Bounding an observable with 2-RDM conditions: 10 electrons in 7 orbitals of [CH₂=CH···H···OCH₃]⁻ with H1 1.48 Å from C2 and 1.08 Å from O

The reacting complex [CH₂=CH···H···OCH₃]⁻, with H1 1.48 Å from C2 and 1.08 Å from O, in a straight line. Bond lengths in Å: C2–C3 1.32. We keep 10 electrons in 7 delocalized RHF/6-31G orbitals, named by their main parts, and freeze the other 24. Filled in the mean field: 1 = sp(O) + σ(H1–O), 2 = sp(O) − σ(H1–C2) − σ(H1–O), 3 = p(O), 4 = π(C2–C3), 5 = sp(O) + σ(H1–C2) − σ(H1–O). Empty: 6 = π*(C2–C3), 7 = σ*(C2–H1–O).

H = Σ h_pq E_pq + ½ Σ (pq|rs)(E_pq E_rs − δ_qr E_ps), where E_pq = a_p†a_q + b_p†b_q, and a and b annihilate up and down electrons. Our bounds are for this finite model, defined by these rounded integrals, with h_pq = h_qp, (pq|rs) = (qp|rs) = (rs|pq) and all others zero. Repulsion integrals under 15 were replaced by their mean field. All energies are in millihartree.
h11 = −5114, h22 = −4170, h33 = −4382, h44 = −2375, h55 = −3537, h66 = −2252, h77 = −3329, h12 = −101, h15 = 301, h17 = −388, h25 = −514, h27 = −51, h34 = 181, h36 = 15, h46 = −339, h57 = 419
(11|11) = 787, (11|22) = 578, (11|33) = 676, (11|44) = 196, (11|55) = 432, (11|66) = 210, (11|77) = 581, (22|22) = 553, (22|33) = 547, (22|44) = 219, (22|55) = 433, (22|66) = 247, (22|77) = 497, (33|33) = 729, (33|44) = 174, (33|55) = 388, (33|66) = 182, (33|77) = 466, (44|44) = 442, (44|55) = 307, (44|66) = 450, (44|77) = 270, (55|55) = 482, (55|66) = 367, (55|77) = 474, (66|66) = 507, (66|77) = 315, (77|77) = 658
(12|12) = 105, (13|13) = 110, (15|15) = 52, (17|17) = 93, (23|23) = 35, (25|25) = 153, (27|27) = 72, (37|37) = 16, (46|46) = 129, (56|56) = 29, (57|57) = 89
(11|12) = 28, (11|15) = −97, (11|17) = 103, (11|25) = 147, (11|27) = 28, (11|34) = −45, (11|46) = 33, (11|57) = −124, (22|12) = 49, (22|15) = −16, (22|17) = 33, (22|25) = 105, (22|34) = −31, (22|46) = 48, (22|57) = −68, (33|12) = 69, (33|15) = −67, (33|17) = 104, (33|25) = 170, (33|27) = −18, (33|34) = −54, (33|36) = −15, (33|46) = 26, (33|57) = −123, (44|12) = −28, (44|15) = 15, (44|25) = −78, (44|34) = 24, (44|46) = −26, (44|57) = 64, (55|12) = −29, (55|17) = 19, (55|25) = −38, (55|27) = −15, (55|46) = 86, (55|57) = 27, (66|12) = −38, (66|15) = 21, (66|25) = −108, (66|27) = −18, (66|34) = 25, (66|46) = 27, (66|57) = 91, (77|12) = −77, (77|15) = −49, (77|17) = −20, (77|27) = 80, (77|34) = −16, (77|46) = 69, (77|57) = −34
(12|15) = 30, (12|17) = 36, (12|25) = 67, (12|27) = −37, (12|57) = −20, (13|23) = 34, (13|37) = 28, (15|17) = −35, (15|25) = −32, (15|57) = 37, (17|25) = 49, (17|27) = −49, (17|57) = −32, (25|27) = −21, (25|34) = −25, (25|46) = −35, (25|57) = −97, (26|56) = −16, (34|57) = 18, (45|56) = 19, (46|57) = 31, (56|67) = 15

We want two-sided bounds on A = n2, the number of electrons in orbital 2, in the lowest singlet. Which conditions matter for it? The variational 2-RDM (two-electron reduced density matrix) lower bound, or bootstrap, is a semidefinite program. Its unknowns are the one- and two-body moments (expectation values), and it minimizes ⟨H⟩ under conditions that the true state meets. The moments that it finds, the minimizer, need not be those of any state. They can be taken real, and averaged over spin rotations and the changes of orbitals' signs that leave H unchanged. We start with the sum rules ⟨N⟩ = 10, ⟨E_pq N⟩ = 10⟨E_pq⟩ and ⟨S²⟩ = 0, and with ⟨O†O⟩ ≥ 0 for every O that removes two electrons (the P condition), adds two (Q) or moves one (G). To bound A, we minimize ⟨A⟩ or ⟨−A⟩ instead, with the ceiling ⟨H⟩ ≤ −21313.04, which is just above the energy of multireference CISD (up to two electrons moved from 2222200 or 2220220). We build several such CI states with the help of the exact eigenvector, and pick one with a small error. At each step we try further conditions, going on to larger ones, up to a limit, if none gains much. We shortlist them by their results, and from that list keep the cheapest that narrows the range at least nine tenths as much as the best. Tables also give the gain in the energy bound.

For orbital 1, say, α1 = a1†a1, β1 = b1†b1, α1′ = 1 − α1, n1 = E11, m1 = 2 − n1, and z1 and d1 project on zero and double occupation. A configuration lists the number of electrons in each orbital. We compare with a trial state, here the lowest singlet eigenvector, at −21313.185. Its main configurations, with their weights rounded down, are 2222200 95.8%, 2220220 3.0%, 2222002 0.23%, 2221111 0.14%, 2222020 0.13%, 2022202 0.11%. Numbers are computed in floating point unless they are called proved. Proved bounds are rounded outwards. Unproved energies and gains can be off by 1 in their last digit, as we round them so that they add up. Working uses the printed numbers, an expectation value given without working uses the unrounded moments, and a 0 may be a small number rounded.

The trial state has ⟨A⟩ = 1.99592. Adding λA to H, made Hermitian, would change its energy by λ⟨A⟩ − ½χλ² to second order, with χ = 0.00742 per hartree. So actual states with a small extra energy g can shift ⟨A⟩ by about √(2χg). P, Q and G bound the energy by −21315.548, which is g = 2.508 below the ceiling, and that suggests a range of ±0.00610. Diagonalizing H + λA for all λ shows that actual singlet states within that g shift it by −0.00863 and +0.00375 at most.

Step 1. The range is 1.98367 to 1.99909, a width of 0.01542. We always look at the end that is further from the trial state's value. Here that is the lower end, the minimizer of ⟨A⟩. We show a few of the moments, rounded, in units of 10⁻⁴. We mostly pick ones that differ a lot from the trial state's, or that A or a test below depends on.
moment | meaning | trial state | minimizer
d7 | σ*(C2–H1–O) doubly occupied | 61 | 107
m2 | holes in orbital 2 | 41 | 163
n2 | electrons in orbital 2 | 19959 | 19837
z5 | orbital 5 empty | 39 | 77
m2n7 | holes in orbital 2 times electrons in σ*(C2–H1–O) | 69 | 260
n6n7 | electrons in π*(C2–C3) times electrons in σ*(C2–H1–O) | 26 | 293
E72² | a pair from orbital 2 to σ*(C2–H1–O) | −688 | −1255
Against the trial state, the minimizer changes the terms of H that move no electrons by +15.33. Among the others, it saves most on moving a pair from orbital 2 to σ*(C2–H1–O) (−4.08), then a pair from orbital 5 to σ*(C2–H1–O) (−1.97), then two electrons from π(C2–C3) and orbital 5 to π*(C2–C3) and σ*(C2–H1–O) (−1.70).
With K = n6 + n7 electrons excited, ⟨K(K − 1)⟩/⟨K⟩ would be 1 for double excitations alone. It is 1.02 in the trial state and 1.47 in the minimizer, whose excitations come in larger bunches.

In the first two steps we search separately for broken equations ⟨[H, E_pq]⟩ = 0, and may reserve a numbered test for one of them, even if other kinds of test promise more. To find the other numbered tests, we scan thousands of simple inequalities at the minimizer, and pick a few that it breaks, favouring short ones with a large estimated gain.

(1) An eigenstate's energy doesn't change to first order when orbital 1 is rotated into orbital 2, so ⟨[H, E21]⟩ = 0. We write out the commutator's largest terms, with the moments as plain numbers, and add the others last.
⟨[H, E21]⟩ = ⟨49 E72² − 49 E71² + 474 E21 − 52.5 m2n7 − 21 E71E72 + 235 m2E21 − 84 E21n7 + …⟩ = 49(−0.1255) − 49(−0.0623) + 474(0.0064) − 52.5(0.026) − 21(0.0551) + 235(0.0043) − 84(0.0118) + 0.19 ≈ −2.38, which is impossible.

Erdahl's T2 condition is ⟨O†O + OO†⟩ ≥ 0 for any sum O of products of a creator followed by two annihilators. The three-body terms cancel.
(2) This tests the amplitude for moving two electrons from orbital 5 and π*(C2–C3) to π(C2–C3) and σ*(C2–H1–O) with the T2 operators u = b7†a6a7, v = b5†a5a6 and w = b5†a4a7, writing (u,v) for ⟨u†v + vu†⟩.
(u,u) = ⟨α6α7β7′ + α6′α7′β7⟩ = ⟨β7 + α6α7 − α6β7 − α7β7⟩ = 113 + 71 − 76 − 107 = 1
(v,v) = ⟨α5β5′α6 + α5′β5α6′⟩ = ⟨α5′ − α5′β5′ − α5′α6 + β5′α6⟩ = 83 − 77 − 66 + 63 = 3
(w,w) = ⟨α4β5′α7 + α4′β5α7′⟩ = ⟨α4′ − α4′β5′ − α4′α7 + β5′α7⟩ = 336 − 12 − 20 + 75 = 379
(u,v) = ⟨a5†b7†b5a7⟩ = 1
(u,w) = ⟨−a4†b7†b5a6⟩ = −60
(v,w) = ⟨a4†a7†a6a5⟩ = −63
For O = 4u + 3v + w, (O,O) = 16(1) + 9(3) + 379 + 24(1) + 8(−60) + 6(−63) = −412, which is impossible. The trial state gives 178.

T1 is like T2, but for products of three annihilators.
(3) This tests the amplitude for moving two electrons from orbitals 2 and 5 to π*(C2–C3) with the T1 operators u = a2b5a7, v = b2a5a7 and w = a6b6a7.
(u,u) = ⟨α2β5α7 + α2′β5′α7′⟩ = ⟨α7 + α2′β5′ − α2′α7 − β5′α7⟩ = 113 + 40 − 65 − 75 = 13
(v,v) = ⟨β2α5α7 + β2′α5′α7′⟩ = ⟨α7 + β2′α5′ − β2′α7 − α5′α7⟩ = 113 + 40 − 65 − 76 = 12
(w,w) = ⟨α6β6α7 + α6′β6′α7′⟩ = ⟨1 − α6 − β6 − α7 + α6β6 + α6α7 + β6α7⟩ = 10000 − 411 − 411 − 113 + 367 + 71 + 76 = 9579
(u,v) = ⟨−a2†b5†b2a5⟩ = 1
(u,w) = ⟨a6†b6†b5a2⟩ = 346
(v,w) = ⟨−a6†b6†b2a5⟩ = −346
For O = 15u − 15v − w, (O,O) = 225(13) + 225(12) + 9579 − 450(1) − 30(346) + 30(−346) = −6006, which is impossible. The trial state gives 12333.

Braces limit O to some orbitals. Three sets in braces give the orbitals for each of O's three factors. A triangle inequality says that the probabilities of an occupation pattern on three spin orbitals and of its opposite have a nonnegative sum. The Brillouin conditions are ⟨[H, E_pq]⟩ = 0, which holds in any eigenstate.
A condition's cost is its number of Lagrange multipliers: one for an equation or inequality, and r(r + 1)/2 for each spin block with r rows, which makes 3724 for P, Q and G.
To search for good orbitals for a type of condition, we estimate the gains of many choices for the end that we look at, solve with up to three of the most promising, and list the best for that end. Other candidates may just take the orbitals of a numbered test. In all we solve with 13 conditions, and list 9.
condition | cost | energy gain | least ⟨A⟩ | greatest ⟨A⟩ | width
(2) alone | 1 | 0.291 | 1.98461 | 1.99906 | 0.01445
(1) alone | 1 | 0.000 | 1.98446 | 1.99871 | 0.01425
(3) alone | 1 | 0.000 | 1.98405 | 1.99909 | 0.01504
Brillouin conditions | 21 | 0.000 | 1.98474 | 1.99861 | 0.01387
T1 on {7}{2,6}{5,6} | 34 | 0.000 | 1.98406 | 1.99909 | 0.01503
T1 on {2,5,7} | 37 | 0.000 | 1.98380 | 1.99909 | 0.01529
T2 on {2,5,7}†{4,6}{5,7} | 378 | 0.914 | 1.98634 | 1.99878 | 0.01244
T1 on {5,7}{2,6,7}{1,2,5,6} | 480 | 0.691 | 1.98780 | 1.99901 | 0.01121
all triangle inequalities | 728 | 0.000 | 1.98367 | 1.99909 | 0.01542
The Brillouin conditions close 0% of the energy gap, and 10% of the range. We keep T1 on {5,7}{2,6,7}{1,2,5,6}.

Step 2. We look at the lower end, the minimizer of ⟨A⟩. The unit is now 10⁻⁵.
moment | meaning | trial state | minimizer
m2 | holes in orbital 2 | 408 | 1220
n2 | electrons in orbital 2 | 199592 | 198780
z4 | π(C2–C3) empty | 3122 | 3211
m4n6 | holes in π(C2–C3) times electrons in π*(C2–C3) | 12691 | 13135
E72² | a pair from orbital 2 to σ*(C2–H1–O) | −6881 | −12110
⟨K(K − 1)⟩/⟨K⟩ is 1.30, against 1.02 in the trial state.

(4) X = β3′ + α6 − α3′ − α4′ takes integer values, so X(X − 1) ≥ 0.
⟨½X(X − 1)⟩ = ⟨α3′ + α4′ − α3′β3′ + α3′α4′ − β3′α4′ − α3′α6 + β3′α6 − α4′α6⟩ = 42 + 3342 − 17 + 2 − 9 − 30 + 6 − 3342 = −6, which is impossible. The trial state gives 0.1.

(5) This tests the amplitude for moving two electrons from orbital 5 and π*(C2–C3) to π(C2–C3) and σ*(C2–H1–O) with the T2 operators u = b4†a4b7, v = b4†a4b5 and w = b4†b5a6.
(u,u) = ⟨α4β4′β7 + α4′β4β7′⟩ = ⟨α4′ − α4′β4′ − α4′β7 + β4′β7⟩ = 3342 − 3211 − 254 + 221 = 98
(v,v) = ⟨α4β4′β5 + α4′β4β5′⟩ = ⟨β4′ − α4′β4′ + α4′β5′ − β4′β5′⟩ = 3342 − 3211 + 129 − 104 = 156
(w,w) = ⟨β4′β5α6 + β4β5′α6′⟩ = ⟨β5′ − β4′β5′ + β4′α6 − β5′α6⟩ = 625 − 104 + 3226 − 436 = 3311
(u,v) = ⟨−b7†b5α4′ + b7†b5β4′⟩ = −(−228) + (−109) = 119
(u,w) = ⟨−a4†b7†b5a6⟩ = −495
(v,w) = ⟨−a6†a4β4′ + a6†a4β5′⟩ = −(−297) + 3 = 300
For O = 6u − 4v + w, (O,O) = 36(98) + 16(156) + 3311 − 48(119) + 12(−495) − 8(300) = −4717, which is impossible. The trial state gives 1146.

Doublet or quartet limits O to that spin.
We solve with 20 conditions, and list 10. From a long list like this one we also drop some at random, but never the best of all for that end.
condition | cost | energy gain | least ⟨A⟩ | greatest ⟨A⟩ | width
(4) alone | 1 | 0.002 | 1.98782 | 1.99901 | 0.01119
(5) with any coefficients | 6 | 0.056 | 1.98797 | 1.99898 | 0.01101
Brillouin conditions | 21 | 0.011 | 1.98847 | 1.99850 | 0.01003
T2 on {4}†{4,6}{5,7} | 46 | 0.063 | 1.98800 | 1.99898 | 0.01098
(4) for every choice of orbitals | 105 | 0.002 | 1.98782 | 1.99901 | 0.01119
T1 on {2,4,5}{2,5,6,7}{4,5,6,7} | 796 | 0.365 | 1.98888 | 1.99884 | 0.00996
T1 on {2,4,5,6,7} | 875 | 0.374 | 1.98889 | 1.99882 | 0.00993
quartet T2 on {2,4,5,6,7} | 1275 | 0.968 | 1.99092 | 1.99843 | 0.00751
T2 on {2,4,5,7}†{4,5,7}{4,6,7} | 1896 | 0.569 | 1.98910 | 1.99863 | 0.00953
T1 on {2,5,7}{1,4,5,6,7}{2,4,5,6,7} | 1960 | 0.676 | 1.98999 | 1.99871 | 0.00872
We keep quartet T2 on {2,4,5,6,7}.

Step 3. We look at the lower end, the minimizer of ⟨A⟩. The unit is now 10⁻⁴.
moment | meaning | trial state | minimizer
m2 | holes in orbital 2 | 41 | 91
n2 | electrons in orbital 2 | 19959 | 19909
n6n7 | electrons in π*(C2–C3) times electrons in σ*(C2–H1–O) | 26 | 130
E52 | an electron from orbital 2 to orbital 5 | 6 | 15
E72² | a pair from orbital 2 to σ*(C2–H1–O) | −688 | −1029
⟨K(K − 1)⟩/⟨K⟩ is 1.22, against 1.02 in the trial state.

We can ask that a few orbitals have a positive reduced density matrix, with only the electron numbers and spins that the other orbitals can complete. Its higher moments are new unknowns, shared with any other condition on those orbitals.
We solve with 12 conditions, and list 5.
condition | cost | energy gain | least ⟨A⟩ | greatest ⟨A⟩ | width
Brillouin conditions | 21 | 0.006 | 1.99137 | 1.99805 | 0.00668
T2 on {1,5,7}†{7}{1,2,5} | 216 | 0.013 | 1.99095 | 1.99842 | 0.00747
quartet T2 on {1,2,5,7} | 300 | 0.091 | 1.99126 | 1.99832 | 0.00706
density matrix of {1,2,5,7} | 507 | 0.267 | 1.99205 | 1.99816 | 0.00611
quartet T2 on {1,2,4,5}†{1,4,5,6}{2,4,5,6} | 820 | 0.050 | 1.99121 | 1.99842 | 0.00721
We keep the density matrix of {1,2,5,7}.

Step 4. We look at the lower end, the minimizer of ⟨A⟩. The unit is now 10⁻⁵.
moment | meaning | trial state | minimizer
m2 | holes in orbital 2 | 408 | 795
n2 | electrons in orbital 2 | 199592 | 199205
m3n7 | holes in p(O) times electrons in σ*(C2–H1–O) | 18 | 334
n6n7 | electrons in π*(C2–C3) times electrons in σ*(C2–H1–O) | 259 | 866
E72² | a pair from orbital 2 to σ*(C2–H1–O) | −6881 | −9888

(6) This tests the amplitude for moving a pair from orbital 5 to σ*(C2–H1–O) with the T2 operators u = b5†a3a7, v = b1†a3a7 and w = b7†a3a5.
(u,u) = ⟨α3β5′α7 + α3′β5α7′⟩ = ⟨α3′ − α3′β5′ − α3′α7 + β5′α7⟩ = 90 − 54 − 83 + 300 = 253
(v,v) = ⟨β1′α3α7 + β1α3′α7′⟩ = ⟨α3′ − β1′α3′ + β1′α7 − α3′α7⟩ = 90 − 3 + 188 − 83 = 192
(w,w) = ⟨α3α5β7′ + α3′α5′β7⟩ = ⟨1 − α3′ − α5′ − β7 + α3′α5′ + α3′β7 + α5′β7⟩ = 100000 − 90 − 559 − 906 + 51 + 84 + 300 = 98880
(u,v) = ⟨b5†b1α3′ − b5†b1α7⟩ = −10 − 123 = −133
(u,w) = ⟨−a7†b7†b5a5⟩ = 4981
(v,w) = ⟨−a7†b7†b1a5⟩ = −1532
For O = 20u + 6v − w, (O,O) = 400(253) + 36(192) + 98880 + 240(−133) − 40(4981) − 12(−1532) = −5784, which is impossible. The trial state gives 5776.

T2′ extends T2 by letting each of its two squares add its own single annihilators, on any of the same orbitals, to O.
We solve with 26 conditions, and list 10.
condition | cost | energy gain | least ⟨A⟩ | greatest ⟨A⟩ | width
Brillouin conditions | 21 | 0.002 | 1.99253 | 1.99785 | 0.00532
T2′ on {1,2} | 81 | 0.000 | 1.99205 | 1.99816 | 0.00611
density matrix of {4,5,6,7} | 507 | 0.106 | 1.99253 | 1.99799 | 0.00546
density matrix of {1,3,5,7} | 507 | 0.074 | 1.99238 | 1.99806 | 0.00568
all triangle inequalities | 728 | 0.000 | 1.99205 | 1.99816 | 0.00611
density matrices of {2,3,5,7} and {4,5,6,7} | 1014 | 0.150 | 1.99274 | 1.99791 | 0.00517
quartet T2 on {2,3,4,5,7} | 1275 | 0.060 | 1.99227 | 1.99807 | 0.00580
quartet T2 on {2,3,4,5,7}†{2,4,5,6,7}{3,4,5,6,7} | 2850 | 0.093 | 1.99240 | 1.99801 | 0.00561
T2′ on {2,4,5,6,7}†{3,7}{2,4,5,7} | 4458 | 0.064 | 1.99228 | 1.99806 | 0.00578
all of T1 | 6958 | 0.147 | 1.99273 | 1.99794 | 0.00521
We keep the density matrices of {2,3,5,7} and {4,5,6,7}.

For comparison, we add whole conditions to P, Q and G in place of ours.
condition | cost | energy gap | width | width with the Brillouin conditions too
all of T1 | 6958 | 0.632 | 0.00719 | 0.00628
all of T2′ | 74781 | 0.007 | 0.00300 | 0.00255

For the conditions that we kept, the Lagrange multipliers write A and −A as constants plus terms with nonnegative expectation values (sum-of-squares certificates, too long to print). Rounding them and the trial state, checking in exact arithmetic and rounding the result outwards proves 1.99273 ≤ ⟨A⟩ ≤ 1.99792.